Searching for the best lower bound from a fixed number of operators: 5 electrons in 4 orbitals of CuCH₂

CuCH₂. It lies in the yz plane. Bond lengths in Å: Cu–C 1.76. We keep 5 electrons in 4 localized ROHF/def2-SVP orbitals of the doublet, and freeze the other 32. Filled in the mean field: 1 = dxz(Cu), 2 = σ(Cu–C). Half filled: 3 = px(C). Empty: 4 = σ*(Cu–C).

Let a_p and b_p remove an up and a down electron from orbital p, and E_pq = a_p†a_q + b_p†b_q. Then H = Σ h_pq E_pq + ½ Σ (pq|rs) (E_pq E_rs − δ_qr E_ps) is defined by these rounded integrals, with h_pq = h_qp and (pq|rs) = (qp|rs) = (rs|pq). Any others are set to zero. That can drop small repulsion integrals, apart from their mean field, which we add to h. With that and the rounding, this H is only a model of the active space. Energies are in millihartree.
h11 = −2590, h22 = −2257, h33 = −1738, h44 = −1533, h13 = 53, h24 = 175
(11|11) = 997, (11|22) = 404, (11|33) = 302, (11|44) = 399, (22|22) = 548, (22|33) = 448, (22|44) = 345, (33|33) = 501, (33|44) = 291, (44|44) = 312
(12|12) = 10, (13|13) = 21, (14|14) = 7, (23|23) = 51, (24|24) = 75, (34|34) = 11
(11|13) = −100, (11|24) = 24, (22|13) = 17, (22|24) = −120, (33|13) = 30, (33|24) = −107, (44|13) = −14, (44|24) = −27
(12|14) = 3, (12|23) = 15, (12|34) = −4, (13|24) = −21, (14|23) = −3, (23|34) = −14

E₀ is the lowest energy of this finite-basis H for 5 electrons with total spin 1/2. ⟨H⟩ is linear in the moments γ_pq = ⟨E_pq⟩ and Γ(pq|rs) = ⟨E_pq E_rs⟩ − δ_qr γ_ps, the spin-free one- and two-electron reduced density matrices (RDMs). As H is real, we can take the state to be real, with γ_pq = γ_qp and Γ(pq|rs) = Γ(rs|pq) = Γ(qp|sr). Minimizing ⟨H⟩ over all values of the moments that meet a chosen set of necessary conditions is a semidefinite program, and gives a lower bound (the variational 2-RDM method, or bootstrap).

Our operators are the excitations E_pq, the triplet excitations M_pq = √6 b_p†a_q, the singlet pairs S_pq = b_q a_p + b_p a_q, the triplet pairs T_pq = √6 a_q a_p, the hole pairs S† and T†, and c_p = √2 a_p and c†. The square roots only clear fractions. Averaging a state over all directions of its spin leaves γ and Γ unchanged, so we always do so, for trial states too. Then γ and Γ determine the averages of our operators' products, through ⟨a_p†a_q⟩ = γ_pq/2, ⟨a_p†b_r†b_s a_q⟩ = [2Γ(pq|rs) + Γ(ps|rq)]/6 and ⟨a_p†a_r†a_s a_q⟩ = [Γ(pq|rs) − Γ(ps|rq)]/6, and the same with a and b exchanged.

The N-representability conditions that we impose are:
- Sum rules, two for the number of electrons and one for the total spin: Σ γ_pp = 5, Σ_r Γ(pq|rr) = 4γ_pq and Σ Γ(pq|qp) = −4.
- The square O†O has ⟨O†O⟩ ≥ 0 for every real combination O of the operators in a chosen basis, so that their moment matrix ⟨A†B⟩ is positive semidefinite. It has a block for each type of operator, and the constant 1 counts as type E. Complete blocks give the P (S, T), Q (S†, T†) and G (E, M) conditions.

For a cubic operator O, the three-body terms cancel in the anticommutator {O†, O} = O†O + OO†, which we take as its square. So ⟨{O†, O}⟩ ≥ 0 is one more condition on the same moments (Erdahl). Cubic operators in the basis get blocks of their own, with entries ⟨{A†, B}⟩. The blocks Ec and Ma hold the products E_pq c_r (spin 1/2) and M_pq a_r (spin 3/2), and if complete they give the T2 condition. Sc and Ta hold S_pq c_r (spin 1/2) and T_pq a_r (spin 3/2), and give T1. Not all are independent, as S_pq c_r + S_qr c_p + S_rp c_q = 0.

This H is small enough to diagonalize, so we do that first. To make a trial state, we take the main kets of the exact lowest state, and optimize and round their amplitudes. This trial state, which we don't normalize, gives an upper bound. In its kets, pq creates the singlet pair a_p†b_q† + a_q†b_p†, pp creates a_p†b_p†, and a lone p creates a_p†.
ψ = 500|11 22 3⟩ − 42|11 44 3⟩ − 21|11 34 2⟩ − 13|24 33 1⟩ − 6|22 33 1⟩ − 3|22 44 3⟩
Its energy is U ≈ −6871.274, and its correlation energy, counted from its first ket, is 8.3. The orbitals hold 2.00, 1.98, 1.00 and 0.02 electrons. By the gap we mean U minus the lower bound, and by a gain or loss a rise or fall of the lower bound. We also use E₀ to judge our progress and decide when to stop.

We start with every linear and quadratic operator in the basis. The bound is then −6872.129.

We may add 13 operators, and want the smallest gap. We first choose them greedily. At each step we look for single operators or small groups that would rule out the current minimizer, and shortlist them, mainly by cheap estimates that use ψ. We try each candidate by solving again, and keep the one that raises the bound most per operator. Those that we show or work through are picked afterwards: the winner, and a sample that favours large gains and violations. Choices are made before rounding, and ties or very near ties are broken arbitrarily. Gains, losses and computed bounds follow from the rounded gaps, so a very small gain or loss shows as zero. Moments, matrix entries, weights and other diagnostics are each rounded from unrounded values, so they can disagree in the last digits, or show as zero when small. Numbers are computed in floating point unless they are called proved. Proved bounds are rounded outwards, and the windows between them come from the printed numbers, as do percentages. By the minimizer we mean the optimal moments, taken near their analytic centre if they aren't unique.

In tables, O combines the new operators, and perhaps some already in the basis, so that its square has a negative average at the minimizer.

Steps 1 to 3, showing only what we keep:
step | gap | add | O | ⟨{O†, O}⟩ | in ψ | gain
1 | 0.855 | E32c2, E32c4, E34c2, E34c4 | E32c4 − 0.7 E34c2 + 0.1 E32c2 − 0.1 E34c4 | −0.034 | 0.0004 | 0.451
2 | 0.404 | E43c3 | E43c3 | −0.0015 | 0.0016 | 0.042
3 | 0.362 | E21c3, E23c1 | E43c3 − 0.3 E23c1 − 0.2 E21c3 | −0.0012 | 0.00088 | 0.047

The dual solution is a certificate: it writes ⟨H⟩ as the bound plus nonnegative terms, such as weighted squares. A term's slack is its value in ψ, so the slacks add up to the gap and show where the bound, or ψ, falls short. In a tight certificate, an operator's square can therefore have a large weight only if the operator nearly annihilates ψ. A certificate's split into squares isn't unique, so squares that we quote in different places can come from different splits. If a square averages to −v at the minimizer, forcing it up to zero should raise the bound by about kv²/2, where k is its stiffness. A new operator often gains more than that, since it allows other squares too. One extra solve gives the stiffness of every square: 1/k = gᵀ(∇²Φ)⁻¹g, where g is the gradient of that average with respect to the independent moments, and Φ = −μ Σ log det is the interior-point solver's barrier, summed over the blocks and scalar inequalities, at the central path's point with μ = gap/200.

Step 4. The gap is 0.315. We try 30 candidates, and show 10.
Slack in each block or other part of the certificate, leaving out any that rounds to zero: E 0.085, M 0.073, S 0.013, S† 0.052, T† 0.047, Ec 0.045.
add | lowest eigenvector of the enlarged matrix | eigenvalue −v | eigenvector's square in ψ | k | kv²/2 | gain
E12c4 | 0.6 E34c2 − 0.6 E12c4 − 0.5 E32c4 − 0.1 E32c2 + … | −0.0022 | 0.0014 | 6800 | 0.016 | 0.017
E13c4 | 0.9 E43c3 − 0.3 E23c1 − 0.2 E21c3 + 0.014 E13c4 | −0.00036 | 0.0011 | 28000 | 0.002 | 0.005
E23c3 | 0.9 E43c3 + 0.2 E23c3 − 0.2 E23c1 − 0.2 E21c3 | −0.00026 | 0.00043 | 87000 | 0.003 | 0.006
E41c1 | 0.9 E43c3 − 0.3 E23c1 − 0.2 E21c3 − 0.008 E41c1 | −0.00011 | 0.00070 | 950000 | 0.006 | 0.005
E41c3 | 0.9 E43c3 − 0.3 E23c1 − 0.3 E21c3 − 0.023 E41c3 | −0.00088 | 0.00031 | 170000 | 0.066 | 0.037
E41c4 | 0.8 E32c4 − 0.5 E34c2 + 0.1 E41c4 − 0.08 E34c4 + … | −0.00029 | 0.00061 | 44000 | 0.002 | 0.005
M22a4, M32a3 | M22a4 + 0.05 M32a3 | −0.0023 | 0.0044 | 6000 | 0.016 | 0.012
S13c2, S33c2, S44c2 | 0.9 S44c2 + 0.4 S33c2 − 0.04 S13c2 | −0.0066 | 0.0033 | 1700 | 0.037 | 0.018
S13c2, S33c4, S44c2 | 0.9 S44c2 + 0.4 S33c4 − 0.05 S13c2 | −0.0075 | 0.0022 | 480 | 0.014 | 0.015
S44c2 | S44c2 | −0.0037 | 0.00028 | 610 | 0.004 | 0.004
We keep E41c3, which takes two electrons from dxz(Cu) and px(C) and puts one into σ*(Cu–C). The new certificate has E41c3 in the square of E43c3 − 0.37 E23c1 − 0.29 E21c3 − 0.022 E41c3, with weight 39.

Step 5. The gap is 0.278. We try 33 candidates, and show 10.
The minimizer has γ44 = 0.023 (0.019 in ψ). For A = S44c2,
⟨{A†, A}⟩ = 8 − 4γ22 − 8γ44 + 4Γ(22|44) + 4Γ(44|44) = −0.0013
So O = A has ⟨{O†, O}⟩ = −0.0013, against 0.00028 in ψ.
Adding S44c2 would give the enlarged matrix the lowest eigenvalue −0.0013, whose eigenvector's square has stiffness 570, which suggests a gain of less than 0.001. It gains 0.000.
Other candidates:
add | eigenvector | −v | in ψ | k | kv²/2 | gain
E12c4 | 0.6 E34c2 − 0.6 E12c4 − 0.5 E32c4 − 0.09 E32c2 + … | −0.0026 | 0.0014 | 7900 | 0.027 | 0.027
E13c2 | 0.9 E43c3 − 0.3 E23c1 − 0.3 E21c3 − 0.1 E13c2 + … | −0.00022 | 0.00040 | 110000 | 0.003 | 0.003
E13c4 | 0.9 E43c3 − 0.3 E23c1 − 0.2 E21c3 + 0.015 E13c4 + … | −0.00045 | 0.00071 | 26000 | 0.003 | 0.006
E21c4 | 0.9 E32c4 − 0.5 E34c2 + 0.07 E21c4 − 0.07 E34c4 + … | −0.00021 | 0.00049 | 77000 | 0.002 | 0.003
E41c2 | 0.8 E32c4 − 0.5 E34c2 − 0.07 E34c4 + 0.008 E41c2 + … | −0.00024 | 0.00051 | 77000 | 0.002 | 0.004
E43c1 | 0.9 E43c3 − 0.3 E21c3 − 0.3 E23c1 − 0.016 E43c1 + … | −0.00027 | 0.00014 | 290000 | 0.011 | 0.010
M22a4, M32a3 | M22a4 + 0.05 M32a3 | −0.0024 | 0.0044 | 5400 | 0.016 | 0.009
S13c2, S33c2, S44c2 | 0.8 S44c2 + 0.5 S33c2 − 0.05 S13c2 | −0.0057 | 0.0038 | 1800 | 0.029 | 0.012
S13c2, S33c4, S44c2 | 0.9 S44c2 + 0.4 S33c4 − 0.06 S13c2 | −0.0061 | 0.0026 | 420 | 0.008 | 0.008
We keep E12c4, which takes two electrons from σ(Cu–C) and σ*(Cu–C) and puts one into dxz(Cu). Since E12c4 puts an electron into the nearly full dxz(Cu), and its adjoint puts an electron into the nearly full σ(Cu–C), both nearly annihilate ψ, and its square averages to only 0.0050 there. The new certificate has E12c4 in the square of E32c4 − 0.6 E34c2 + 0.24 E12c4 + 0.1 E32c2 + …, with weight 26, and its cross terms with E12c4 supply 32 of the coefficient 106 of γ13 in ⟨H⟩.

Step 6. The gap is 0.251. We try 33 candidates, and show 9.
The minimizer has Γ(22|44) = 0.011 (0.005 in ψ). For A = M22a4 and B = M32a3,
⟨{A†, A}⟩ = 3γ22 − 3Γ(22|22) − Γ(22|44) − 2Γ(24|42) = 0.0038
⟨{A†, B}⟩ = −2Γ(23|34) − Γ(24|33) = −0.137, ⟨{B†, B}⟩ = 3γ33 − Γ(22|33) − 2Γ(23|32) − 3Γ(33|33) = 2.99
So O = A + 0.05B has ⟨{O†, O}⟩ = −0.0024, against 0.0045 in ψ.
Adding M22a4 and M32a3 would give eigenvalue −0.0025 and stiffness 3100, so we expect 0.010. They gain 0.005, though neither helps alone.
Other candidates:
add | eigenvector | −v | in ψ | k | kv²/2 | gain
E12c2 | 0.8 E32c4 − 0.5 E34c2 + 0.3 E12c4 − 0.07 E12c2 + … | −0.000051 | 0.0010 | 230000 | <0.001 | 0.001
E14c2 | 0.7 E32c4 − 0.5 E12c4 + 0.5 E14c2 + 0.2 E34c2 + … | −0.00027 | 0.0011 | 5100 | <0.001 | 0.000
E21c4 | 0.9 E32c4 − 0.4 E34c2 + 0.08 E21c4 + 0.07 E32c2 + … | −0.00019 | 0.00072 | 63000 | 0.001 | 0.003
E43c1 | 0.9 E43c3 − 0.3 E21c3 − 0.3 E23c1 − 0.015 E43c1 + … | −0.00025 | 0.00018 | 310000 | 0.010 | 0.010
E41c1 | 0.9 E43c3 − 0.4 E23c1 − 0.3 E21c3 − 0.01 E41c1 + … | −0.00019 | 0.00024 | 780000 | 0.014 | 0.010
S13c2, S33c2, S44c2 | 0.9 S44c2 + 0.4 S33c2 − 0.05 S13c2 | −0.0060 | 0.0037 | 1400 | 0.025 | 0.012
S13c2, S33c4, S44c2 | 0.9 S44c2 + 0.4 S33c4 − 0.06 S13c2 | −0.0071 | 0.0027 | 370 | 0.009 | 0.009
S44c2 | S44c2 | −0.0020 | 0.00028 | 420 | 0.001 | 0.001
We keep E43c1, which takes two electrons from dxz(Cu) and px(C) and puts one into σ*(Cu–C). The new certificate has E43c1 in the square of E43c3 − 0.35 E23c1 − 0.33 E21c3 − 0.013 E43c1 + …, with weight 42.

Step 7. The gap is 0.241. We try 31 candidates, and show 8.
Terms with most slack, taking at most one from each block: the square of M24 + 0.31 M22 + 0.19 M13 + 0.09 M11 + … with weight 60 has 0.08; the square of E24 − 0.42 E13 + 0.37 E44 − 1.32 + … with weight 193 has 0.06.
The minimizer has γ44 = 0.023 (0.019 in ψ). For A = S44c2, B = S33c2 and C = S13c2,
⟨{A†, A}⟩ = 8 − 4γ22 − 8γ44 + 4Γ(22|44) + 4Γ(44|44) = −0.0024
⟨{A†, B}⟩ = 4Γ(34|34) = −0.001, ⟨{B†, B}⟩ = 8 − 4γ22 − 8γ33 + 4Γ(22|33) + 4Γ(33|33) = 0.003
⟨{A†, C}⟩ = 4Γ(14|34) = 0.068, ⟨{B†, C}⟩ = −4γ13 + 2Γ(13|22) + 4Γ(13|33) = 0.06, ⟨{C†, C}⟩ = 4 − 2γ11 − 2γ22 − 2γ33 + Γ(11|22) + 2Γ(11|33) + 2Γ(13|31) + Γ(22|33) = 1.98
So O = A + 0.4B − 0.05C has ⟨{O†, O}⟩ = −0.0070, against 0.0043 in ψ.
Adding S13c2, S33c2 and S44c2 would give eigenvalue −0.0060 and stiffness 1300, so we expect 0.023. They gain 0.012, and separately they gain 0.000, 0.000 and 0.001.
Other candidates:
add | eigenvector | −v | in ψ | k | kv²/2 | gain
E12c2 | 0.8 E32c4 − 0.5 E34c2 + 0.3 E12c4 − 0.08 E12c2 + … | −0.000059 | 0.0010 | 220000 | <0.001 | 0.001
E14c2 | 0.8 E32c4 + 0.5 E14c2 − 0.4 E12c4 + 0.09 E34c2 + … | −0.00022 | 0.00083 | 7200 | <0.001 | 0.000
E23c3 | 0.9 E43c3 − 0.3 E23c1 − 0.3 E21c3 − 0.2 E23c3 + … | −0.00015 | 0.00023 | 210000 | 0.002 | 0.004
E41c1 | 0.9 E43c3 − 0.3 E23c1 − 0.3 E21c3 − 0.01 E41c1 + … | −0.00017 | 0.000075 | 900000 | 0.013 | 0.008
M22a4, M32a3 | M22a4 + 0.05 M32a3 | −0.0027 | 0.0044 | 3200 | 0.012 | 0.006
S13c2, S44c2 | S44c2 − 0.03 S13c2 | −0.0047 | 0.0026 | 420 | 0.005 | 0.004
S44c2 | S44c2 | −0.0024 | 0.00028 | 410 | 0.001 | 0.001
We keep E41c1, which takes two electrons from dxz(Cu) and puts one into σ*(Cu–C).

Step 8. The gap is 0.233. We try 38 candidates, and show 9.
Slack by part: E 0.061, M 0.078, S 0.013, S† 0.043, T† 0.005, Ec 0.033.
The minimizer has γ44 = 0.023 (0.019 in ψ). For A = S23c4 and B = S22c3,
⟨{A†, A}⟩ = 4 − 2γ22 − 2γ33 − 2γ44 + 2Γ(22|33) + Γ(22|44) + 2Γ(23|32) + Γ(33|44) = 0.0011
⟨{A†, B}⟩ = 2γ24 − 2Γ(22|24) + 2Γ(23|34) = 0.088, ⟨{B†, B}⟩ = 8 − 8γ22 − 4γ33 + 4Γ(22|22) + 4Γ(22|33) = 3.98
So O = A − 0.02B has ⟨{O†, O}⟩ = −0.00083, against 0.0029 in ψ.
Adding S22c3 and S23c4 would give eigenvalue −0.00087 and stiffness 8600, so we expect 0.003. They gain 0.003, though neither helps alone.
Other candidates:
add | eigenvector | −v | in ψ | k | kv²/2 | gain
E13c4 | 0.9 E43c3 − 0.3 E23c1 − 0.3 E21c3 + 0.017 E13c4 + … | −0.00057 | 0.00060 | 17000 | 0.003 | 0.007
E23c3 | 0.8 E43c3 − 0.4 E23c1 − 0.3 E21c3 − 0.2 E23c3 + … | −0.00024 | 0.00017 | 130000 | 0.004 | 0.006
E24c4 | 0.9 E43c3 − 0.3 E23c1 − 0.3 E21c3 + 0.006 E24c4 + … | −0.000077 | 0.00016 | 620000 | 0.002 | 0.003
E44c1 | 0.8 E32c4 − 0.5 E34c2 + 0.2 E12c4 − 0.04 E44c1 + … | −0.00010 | 0.00087 | 360000 | 0.002 | 0.003
M22a4, M32a3 | M22a4 + 0.05 M32a3 | −0.0026 | 0.0044 | 2800 | 0.009 | 0.005
S12c4, S23c4 | 0.9 S23c4 − 0.4 S12c4 | −0.0014 | 0.0025 | 5700 | 0.006 | 0.004
S13c2, S44c2 | S44c2 − 0.04 S13c2 | −0.0045 | 0.0031 | 390 | 0.004 | 0.003
S44c2 | S44c2 | −0.0017 | 0.00028 | 400 | 0.001 | 0.001
We keep E13c4, which takes two electrons from px(C) and σ*(Cu–C) and puts one into dxz(Cu).

Step 9. The gap is 0.226. We try 20 candidates, and show 6.
For A = S33c1,
⟨{A†, A}⟩ = 8 − 4γ11 − 8γ33 + 4Γ(11|33) + 4Γ(33|33) = −0.00032
So O = A has ⟨{O†, O}⟩ = −0.00032, against 0.0059 in ψ.
Adding S33c1 would give eigenvalue −0.00032 and stiffness 800, so we expect less than 0.001. It gains 0.000.
Other candidates:
add | eigenvector | −v | in ψ | k | kv²/2 | gain
E12c2 | 0.8 E32c4 − 0.5 E34c2 + 0.3 E12c4 − 0.07 E12c2 + … | −0.000048 | 0.00086 | 410000 | <0.001 | 0.001
E14c2 | 0.9 E32c4 + 0.4 E14c2 − 0.3 E34c2 + 0.07 E32c2 + … | −0.00036 | 0.00072 | 2800 | <0.001 | 0.000
E23c3 | 0.8 E43c3 − 0.4 E23c1 − 0.3 E21c3 − 0.3 E23c3 + … | −0.00027 | 0.00022 | 110000 | 0.004 | 0.006
E41c4 | 0.9 E32c4 − 0.5 E34c2 + 0.2 E12c4 + 0.08 E41c4 + … | −0.00020 | 0.00091 | 43000 | 0.001 | 0.002
S44c2 | S44c2 | −0.0028 | 0.00028 | 440 | 0.002 | 0.001
We keep E23c3, which takes two electrons from px(C) and puts one into σ(Cu–C).

With 13 operators added, the bound is −6871.494 and the gap is 0.220.

Later choices can make earlier ones redundant, so we next try swaps. We take out each of the added operators in turn, try up to 20 likely others in its place, and list the best of them. For up to seven rounds we make the best swap, unless it gains very little. After the first round, a table may show only the best swap and a random sample of the others.

Swap 1. The gap is 0.220.
take out | gap without it | put in | gap then
E12c4 | 0.239 | E13c2 | 0.235
E13c4 | 0.227 | E41c2 | 0.222
E21c3 | 0.303 | S44c2 | 0.293
E23c1 | 0.283 | S44c2 | 0.274
E23c3 | 0.226 | E13c2 | 0.222
E32c2 | 0.447 | E14c2 | 0.439
E32c4 | 0.708 | S23c4 | 0.485
E34c2 | 0.512 | E12c2 | 0.506
E34c4 | 0.444 | E14c2 | 0.429
E41c1 | 0.231 | E13c2 | 0.228
E41c3 | 0.281 | S44c2 | 0.269
E43c1 | 0.235 | E13c2 | 0.230
E43c3 | 0.386 | S44c2 | 0.336
These swaps would gain very little, if anything, so we stop.

A greedy search favours the blocks that it has already opened. So for each block that lacks more than 4 operators at the start, we also try filling it first, and using the others only once it stops gaining. In both stages we undo any last steps that gain little per operator. These are the operators picked, with the gap after each:
Block Ec first: we end with the same operators as the greedy search.
Block Ma first: M33a4 and M42a4 → 0.779; M22a4 and M32a3 → 0.688; M31a4 → 0.643; M11a4 → 0.613; M22a3, M23a4, M42a3 and M43a4 → 0.565; M21a4, M31a3 and M41a2 → 0.501.
Block Sc first: S22c3, S23c4, S34c2 and S44c3 → 0.471; S33c1 → 0.441; S13c2, S13c4, S33c2 and S44c2 → 0.320; S12c3 → 0.288; S33c4 → 0.254; S11c2 → 0.220; S24c1 → 0.201.
We also try a beam search, with a tighter shortlist. It extends each basis by only its most promising candidates, and keeps the best four such bases of each size, counting those with equal gaps as one. It picks these, with the gap after each: E32c2, E32c4, E34c2 and E34c4 → 0.404; S33c1 → 0.366; M32a4 → 0.344; S13c2, S13c4 and S33c2 → 0.233; S12c3 → 0.209; S11c2 → 0.191; S44c2 → 0.181; S33c4 → 0.173.

We can also work downwards, by completing blocks and then repeatedly dropping the new operators that the certificate needs least, until few enough are left:
blocks completed | new operators | gap with them all | left after pruning | gap
Ec | 64 | 0.061 | E13c2, E22c3, E22c4, E23c2, E23c4, E24c2, E24c3, E42c2, E43c2, E43c3, E43c4, E44c2, E44c3 | 0.342
Sc | 24 | 0.159 | S11c2, S13c4, S22c1, S22c3, S22c4, S23c1, S23c4, S33c2, S33c4, S34c2, S44c1, S44c2, S44c3 | 0.198
all | 116 | 0.039 | E11c4, E22c3, E22c4, E23c2, E23c4, E24c2, E31c2, E32c3, E33c4, E43c2, E43c4, E44c2, E44c3 | 0.382
We also try completing block Ma, but even that doesn't beat the greedy choice, so we don't prune it.

The best choice that we kept is E32c2, E32c4, E34c2, E34c4, M32a4, S11c2, S12c3, S13c2, S13c4, S33c1, S33c2, S33c4 and S44c2, with a gap of 0.173 against the greedy 0.220. It has 4 operators in common with the greedy choice.

Completing every cubic block would leave a gap of 0.039.

The sum-of-squares certificate for the conditions that we chose, rounded to rational numbers and verified in exact arithmetic, proves E₀ ≥ −6871.447. These are some of its main squares:
weight | operator | slack
201 | E24 − 0.37 E13 + 0.34 E11 − 1.1 + … | 0.063
72 | S12† + 0.52 S14† + 0.29 S23† − 0.05 S34† | 0.017
50 | S22† − 0.42 S24† + 0.25 S33† + 0.16 S13† + … | 0.026
48 | M24 + 0.21 M22 + 0.18 M11 + 0.17 M13 + … | 0.043
31 | E32c4 − 0.63 E34c2 + 0.09 E32c2 − 0.09 E34c4 | 0.011
25 | S33c2 + 0.65 S13c4 − 0.07 S33c4 − 0.05 S13c2 + … | 0.003
To see why S12† and S34† go together, note that S12†|24 33 1⟩ = −S34†|11 22 3⟩. These kets have amplitudes −13 and 500 in ψ, so they cancel in S12† − 0.026 S34†. Its square averages to 0.0000047 in ψ, against 0.00067 for S12† alone.
Note that E32c4|11 34 2⟩ = E32c2|11 22 3⟩. These kets have amplitudes −21 and 500 in ψ, so they cancel in E32c4 + 0.042 E32c2. Its square averages to 0.0029 in ψ, against 0.0049 for E32c4 alone.
Since S13c4 takes an electron from the nearly empty σ*(Cu–C), and its adjoint puts an electron into the nearly full dxz(Cu), both nearly annihilate ψ, and its square averages to only 0.019 there.

With the trial state, we have proved −6871.447 ≤ E₀ ≤ −6871.273, a window of 0.174, or 2.1% of ψ's correlation energy. Our earlier diagonalization gave E₀ ≈ −6871.289, so the lower bound is off by 0.158 and the upper by 0.016.